Three electrons in a double well, in one dimension

Three electrons (ħ = m = 1) move in the continuum on the whole line, in the potential v(x) = −6 exp(−(x + 1.5)²) − 7 exp(−(x − 1.5)²). They have the softened Coulomb repulsion w(r) = 2/√(r² + 0.25). E is the lowest doublet.

Bounds, including those on v and orbital energies, are rounded outwards (lower ones down, upper ones up). Gaps come from the printed numbers.

Cutting the line at ±6 with Neumann conditions can only lower E, and v ≥ −0.001 outside. With one, two or three electrons out there, their repulsion dropped and the rest bounded as below, the energy is at least −9.112 − 0.001 = −9.113, −5.326 − 2 × 0.001 = −5.328 or −3 × 0.001 = −0.003. So a lower bound for |x| < 6 holds on the whole line, up to −9.113.

Inside the cuts, orbitals 1 to 6 have energies of at least −5.326, −4.467, −2.468, −1.835, −0.578, −0.034. Dropping w gives E ≥ −2 × 5.326 − 4.467 = −15.119.

A preliminary trial state gives E ≤ −10.83. Bazley's inequality w ≥ P[P(w + c)⁻¹P]⁻¹P − c holds for any projection P and shift c > 0. If P keeps the orbital products with energy under the cutoff −10.83 + 3c, all others stay at or above −10.83, and a finite matrix gives the bound. Projected singly, the pairs in the orbitals (1,1,2), even or odd under exchange, would trade means for harmonic means:
pair | number | ⟨w⟩ | 1/⟨1/(w + 0.15)⟩ − 0.15
(1,1) even | 1 | 3.020 | 2.771
(1,2) odd | 1.5 | 0.690 − 0.001 ≈ 0.689 | 0.665
(1,2) even | 0.5 | 0.690 + 0.001 ≈ 0.691 | 0.665
First order is about −15.119 + 3.020 + 1.5 × 0.689 + 0.5 × 0.691 ≈ −10.720. The cutoff −10.38 keeps 13 doublets and gives −10.988. The best trial state's main configurations in the first eight orbitals have these uncertified weights.
orbitals | energy | in that matrix's lowest state | in the best trial state (hard-wall orbitals)
(1,1,2) | −2 × 5.326 − 4.467 = −15.119 | 0.9917 | 0.9691
(1,2,5) | −5.326 − 4.467 − 0.578 = −10.371 | left out | 0.0088
(2,3,3) | −4.467 − 2 × 2.468 = −9.403 | left out | 0.0068
(1,1,4) | −2 × 5.326 − 1.835 = −12.487 | 0.0050 | 0.0052
(1,2,4) | −5.326 − 4.467 − 1.835 = −11.628 | 0.0005 | 0.0018
(1,2,3) | −5.326 − 4.467 − 2.468 = −12.261 | 0.0017 | 0.0015
(1,2,6) | −5.326 − 4.467 − 0.034 = −9.827 | left out | 0.0014
all others | – | 0.0011 | 0.0054

Rayleigh–Ritz with walls at ±6 gives upper bounds, and gaps are relative to w's effect, 4.27.
c | cutoff | Neumann states | lower | upper | gap | time
0.15 | −10.38 | 13 | −10.99 | −10.74 | 5.9% | 60 ms
0.7 | −8.73 | 37 | −10.886 | −10.830 | 1.3% | 70 ms
1.5 | −6.33 | 90 | −10.866 | −10.837 | 0.68% | 80 ms
3 | −1.83 | 332 | −10.8522 | −10.8443 | 0.19% | 0.17 s
5 | 4.17 | 1007 | −10.8483 | −10.8459 | 0.056% | 0.96 s
So −10.8483 ≤ E ≤ −10.8459. Removing electrons in turn (the least spin is lowest, by Lieb–Mattis) leaves two electrons in [−9.11139, −9.11137], costing 1.73451 to 1.73693, then one electron in [−5.32515, −5.32514], costing 3.78622 to 3.78625.

Other repulsions give:
w | E
0.2/√(r² + 0.25) | [−14.67831, −14.67819]
0.5/√(r² + 0.25) | [−14.02489, −14.02438]
1/√(r² + 0.25) | [−12.9516, −12.9461]
3/√(r² + 0.25) | [−8.8330, −8.8267]